Two-sided bounds for a Dirac particle in the Gaussian well

In the continuum in two dimensions (ħ = c = 1, unit mass), the radial Dirac equations are G′ + κG/r = (1 + E − V)F and F′ − κF/r = (1 − E + V)G, with V = −0.8e^(−0.02r²). Bound the lowest level above −1 for κ = −1/2, κ = −3/2 and κ = 1/2. Errors are relative to the binding energy 1 − E.

Bounds are rounded outwards (lower ones down, upper ones up). Errors come from the printed numbers.

Eliminating F shows that Q = ∫[(G′ + κG/r)²/(1 + E − V) + (1 − E + V)G²] dr vanishes on an eigenfunction. Its denominator is positive for E > −1, as V ≤ 0. Completing the square with any guess y(r) for −F/G gives Q ≥ ∫(1 + y²)(L − E)G² dr, where L = V + (1 − y² + y′ − 2κy/r)/(1 + y²). So E ≥ inf L. Since Q falls as E rises, any G with Q < 0 at a trial energy under 1 puts a level below it (Talman's minimax). Averages are taken in G². From a simple start, and with coefficients from convex optimization, each step adds the term that does best and can be rounded and proved in interval arithmetic, with near ties going to the shorter formula. A few of the others, picked by rank, are compared with it, using unrounded and uncertified optima. The tables give L at a few radii, the lower bound's error, and the time to round and prove it. Errors are measured from the middle of a validated node count's interval.

Take κ = −1/2.
1. With y = 0.15, L = V + (0.9775 + 0.15/r)/1.0225 ≥ 0.287, tightest at r ≈ 1.7.
2. Adding r/(100 + r²) removes 92% of the error. That gain would be 92% as large with r/√(25 + r²) and 24% with 1/(0.5 + r). The constant drops out. With y = 8.5r/(100 + r²), y′ + y/r = 1700/(100 + r²)² and L ≥ 0.3618, tightest at r ≈ 2.4.
3. Adding r/(25 + r²) removes 73% of the error. That gain would be 97% as large with r/√(25 + r²) and 2.5% with r/(0.1 + r). With y = 11r/(100 + r²) − 0.664r/(25 + r²), y′ + y/r = 2200/(100 + r²)² − 33.2/(25 + r²)² and L ≥ 0.3668, tightest at r ≈ 0 and 3.0.
4. Adding r/√(4 + r²) removes 54% of the error. That gain would be 94% as large with r/(10 + r) and 32% with 1/(5 + r). With y = 12r/(100 + r²) − 1.12r/(25 + r²) + 0.0184r/√(4 + r²), y′ + y/r = 2400/(100 + r²)² − 56/(25 + r²)² + 0.0184(8 + r²)/(4 + r²)^(3/2) and L ≥ 0.36778, tightest at r ≈ 1.3 and 3.5.
A node count gives 0.3686035 < E < 0.3686036.
step | L(0.2) | L(0.99) | L(2.1) | L(3.5) | L(6) | error | time
1 | 0.890 | 0.320 | 0.293 | 0.372 | 0.591 | 13% | 20 ms
2 | 0.3699 | 0.3673 | 0.3623 | 0.3686 | 0.4446 | 1.1% | 50 ms
3 | 0.3669 | 0.3674 | 0.3675 | 0.3675 | 0.4042 | 0.29% | 80 ms
4 | 0.36873 | 0.36792 | 0.36819 | 0.36779 | 0.3893 | 0.13% | 0.2 s
G = √r e^(−0.43r) has ⟨V⟩ ≈ −0.69616 and ⟨0.43²/(1.393 − V)⟩ ≈ 0.08885, whose sum is below −0.607, so E ≤ 0.393 (3.9%). G = √r e^(−1.13√(r² + 36)) has ⟨V⟩ ≈ −0.71336559 and ⟨(1.13r/√(36 + r²))²/(1.368622 − V)⟩ ≈ 0.08198680, whose sum is below −0.631378, so E ≤ 0.368622 (0.0029%). The Schrödinger equation gives about 0.368742, rest mass included, which these bounds exclude even without the node count.

Take κ = −3/2.
1. With y = 0.24, L = V + (0.9424 + 0.72/r)/1.0576 ≥ 0.449, tightest at r ≈ 2.9.
2. Adding r/(100 + r²) removes 85% of the error. That gain would be 89% as large with e^(−0.2r). The constant drops out. With y = 8.5r/(100 + r²), y′ + 3y/r = 17(200 + r²)/(100 + r²)² and L ≥ 0.51, tightest at r ≈ 3.5.
3. Adding r/(25 + r²) removes 68% of the error. That gain would be 92% as large with r/√(25 + r²). With y = 11r/(100 + r²) − 0.766r/(25 + r²), y′ + 3y/r = 22(200 + r²)/(100 + r²)² − 1.532(50 + r²)/(25 + r²)² and L ≥ 0.5174, tightest at r ≈ 0 and 4.1.
A node count gives 0.5209362 < E < 0.5209363.
step | L(0.9) | L(2) | L(3.2) | L(4.7) | L(7) | error | time
1 | 0.860 | 0.493 | 0.452 | 0.522 | 0.688 | 15% | 10 ms
2 | 0.535 | 0.522 | 0.511 | 0.521 | 0.589 | 2.3% | 40 ms
3 | 0.5189 | 0.5212 | 0.5190 | 0.5189 | 0.5529 | 0.74% | 0.1 s
G = r^(3/2) e^(−0.57r) has ⟨V⟩ ≈ −0.61246 and ⟨0.57²/(1.54 − V)⟩ ≈ 0.15169, whose sum is below −0.46, so E ≤ 0.54 (4.0%). G = r^(3/2) e^(−1.44√(r² + 64)) has ⟨V⟩ ≈ −0.63178017 and ⟨(1.44r/√(64 + r²))²/(1.521013 − V)⟩ ≈ 0.15279261, whose sum is below −0.478987, so E ≤ 0.521013 (0.016%).

Take κ = 1/2.
1. With y = −0.89/r + 0.2, y′ − y/r = 1.78/r² − 0.2/r and L ≥ 0.442, tightest at r ≈ 0 and 2.8.
2. Adding r/(100 + r²) removes 91% of the error. That gain would be 99.9% as large with e^(−0.2r). With y = −0.8/r − 0.07 + 9.7r/(100 + r²), y′ − y/r = 1.6/r² + 0.07/r − 19.4r²/(100 + r²)² and L ≥ 0.5048, tightest at r ≈ 3.9.
3. Adding r/(25 + r²) removes 67% of the error. That gain would be 97% as large with r e^(−r). With y = −0.866/r + 0.01 + 11r/(100 + r²) − 1.065r/(25 + r²), y′ − y/r = 1.732/r² − 0.01/r − 22r²/(100 + r²)² + 2.13r²/(25 + r²)² and L ≥ 0.5088, tightest at r ≈ 1.8 and 4.3.
A node count gives 0.5107872 < E < 0.5107873.
step | L(0.6) | L(1.9) | L(3.1) | L(4.6) | L(7) | error | time
1 | 0.703 | 0.483 | 0.445 | 0.517 | 0.697 | 14% | 50 ms
2 | 0.5405 | 0.5083 | 0.5072 | 0.5075 | 0.5624 | 1.2% | 0.1 s
3 | 0.5171 | 0.5089 | 0.5101 | 0.5091 | 0.5363 | 0.41% | 0.2 s
G = r^(3/2) e^(−0.58r) has ⟨V⟩ ≈ −0.61742 and ⟨(2/r − 0.58)²/(1.53 − V)⟩ ≈ 0.14691, whose sum is below −0.47, so E ≤ 0.53 (3.9%). G = r^(3/2) e^(−1.45√(r² + 64)) has ⟨V⟩ ≈ −0.63285779 and ⟨(2/r − 1.45r/√(64 + r²))²/(1.510861 − V)⟩ ≈ 0.14371870, whose sum is below −0.489139, so E ≤ 0.510861 (0.015%).

Without the node counts, the best bounds above put E(−3/2) − E(−1/2) between 0.1487 and 0.1533, and E(1/2) − E(−3/2) between −0.0123 and −0.0065, which fixes the sign of this spin–orbit splitting.